Sum-rule bounds on the π polarizability of 2-pyrimidinone

2-Pyrimidinone, C₄H₄N₂O, is the planar ring NH–C(O)–N–CH–CH–CH, numbered 1 to 6 in that order, with O7 on C2. The ring atoms lie on a circle in the yz plane, with z pointing from its centre to N1 and numbers increasing from +z towards +y, and outside bonds are radial. It has N1–C2 = 1.41, C2–N3 = 1.40, N3–C4 = 1.30, C4–C5 = 1.43, C5–C6 = 1.37, C6–N1 = 1.36, C2–O7 = 1.21, N–H = 1.01 and C–H = 1.09 Å. Ĥ is the Coulomb Hamiltonian of 8 π electrons (42 more are frozen) in 7 orbitals: π₁² π₂² π₃² π₄² of Hartree–Fock (RHF) in cc-pVDZ, and the 3 virtual π combinations closest to the STO-3G space. Its rounded integrals define a finite-basis problem, not the continuum one. Energies are in Eh, with totals counted from E(RHF) = −337.586 Eh. The Fock levels are π₁ −0.624 (34% on N1), π₂ −0.493 (38% on O7), π₃ −0.467 (34% on C4), π₄ −0.335 (34% on C5), π₅ 0.165 (33% on C4), π₆ 0.250 (35% on C2) and π₇ 0.408 (22% on C2). Percentages are uncertified weights of orbitals on atoms and, below, of vectors in excitations i → a of the RHF determinant (only the largest are listed).

ψ is the lowest of 490 ¹A′ states (in Cs). An excited state n, at ω above it, has strength s = |⟨n|Y|ψ⟩|², where Y sums the electrons' coordinates. Bound α_yy = 2Σs/ω, and likewise α_zz, in atomic units, from the sums m_k = Σsωᵏ, which are expectation values in ψ, and a sharp floor under ω. Bounds are rounded outwards. Widths are taken from the printed bounds; other table entries, intermediate steps and diagnostics use unrounded values.

Y takes ψ into 489 excited ¹A′ states, as 31% π₄ → π₆, 22% π₄ → π₅ and 13% π₂ → π₆. The lowest (75% π₄ → π₅) has ω ≥ Δ = 0.252. Both ψ and Δ come from an untimed diagonalization, and are then verified. The sums are m₀ = 5.21178, m₁ = 2.09371, m₂ = 0.900680 and m₃ = 0.424031. Putting every ω at Δ gives Unsöld's α_yy ≤ 2m₀/Δ = 10.424/0.252 ≈ 41.4. The mean is a₁ = m₁/m₀ = 0.40173, so by convexity α_yy ≥ 10.424/0.40173 ≈ 25.9. With the variance b₁² = m₂/m₀ − a₁² ≈ 0.01143, the worst case is a 2×2 matrix with elements a₁, b₁ and a* that has one level at Δ. That needs a* = 0.252 + 0.01143/(0.40173 − 0.252) ≈ 0.328, so α_yy ≤ 10.424/(0.40173 − 0.01143/0.3284) ≈ 28.5. From m₃ the true element is a₂ ≈ 0.6423, and 10.424/(0.40173 − 0.01143/0.6423) > 27.14 is a lower bound again. In general the sums through m_2k fix k Lanczos steps, and α_yy = 2m₀/(a₁ − b₁²/(a₂ − b₂²/…)). As the derivatives of 1/ω alternate in sign, this is too low when cut off after a_k (Gauss), and too high when closed by the a* that puts a pole at Δ (Radau):
k | a_k | b_k | a* | α_yy ≥ | ≤ | width/middle
1 | 0.4017 | 0.1069 | 0.3284 | 25.9 | 28.5 | 9.6%
2 | 0.6423 | 0.3534 | 0.6498 | 27.14 | 27.70 | 2.0%
3 | 0.9405 | 0.3741 | 0.7333 | 27.48 | 27.60 | 0.44%
4 | 1.104 | 0.4892 | 0.8983 | 27.550 | 27.580 | 0.11%
5 | 1.308 | 0.5930 | 1.110 | 27.5680 | 27.5756 | 0.028%

The 5 steps take 1 ms. At k = 2, Gauss puts the rounded strengths 4.554 at 0.361 and 0.658 at 0.683, and Radau 1.156 at 0.252, 3.975 at 0.433 and 0.081 at 1.009. The uncertified spectrum's main lines are 0.812 at 0.252 (75% π₄ → π₅), 1.34 at 0.370 (41% π₄ → π₆) and 1.01 at 0.428 (28% π₃ → π₅). Radau's pole at Δ gives 33% of its bound, and the real level 23% of α_yy. The upper side has 23% of the unrounded slack. The oscillator strengths sum to 2m₁ = 4.19, against 8 active electrons.

Z takes ψ into 489 excited ¹A′ states, as 32% π₄ → π₆, 30% π₃ → π₅ and 15% π₄ → π₅. The lowest (75% π₄ → π₅) has ω ≥ Δ = 0.252. Here m₀ = 4.268, so α_zz ≤ 8.536/0.252 ≈ 33.9, and then:
k | a_k | b_k | a* | α_zz ≥ | ≤ | width/middle
1 | 0.4292 | 0.1012 | 0.3098 | 19.8 | 21.6 | 8.7%
2 | 0.6525 | 0.3274 | 0.5647 | 20.64 | 20.98 | 1.6%
3 | 0.9262 | 0.4340 | 0.7729 | 20.815 | 20.897 | 0.39%
4 | 1.107 | 0.4747 | 0.9261 | 20.864 | 20.885 | 0.10%

By each table's last row, the difference α_yy − α_zz lies in [6.6830, 6.7116], and its sign is settled at k = 1. At a frequency ν < 0.252, 2/ω becomes 1/(ω − ν) + 1/(ω + ν). At k = 5, the ν² coefficient of α_yy lies in [229.6, 231.3], and α_yy(ν) in:
ν | k = 1 | k = 2 | k = 5
0.076 | [26.9, 30.2] | [28.34, 29.21] | [28.978, 29.000]
0.15 | [30.1, 37.7] | [32.5, 35.3] | [34.37, 34.55]
0.23 | [38.5, 102.5] | [44.6, 80.7] | [60.3, 70.9]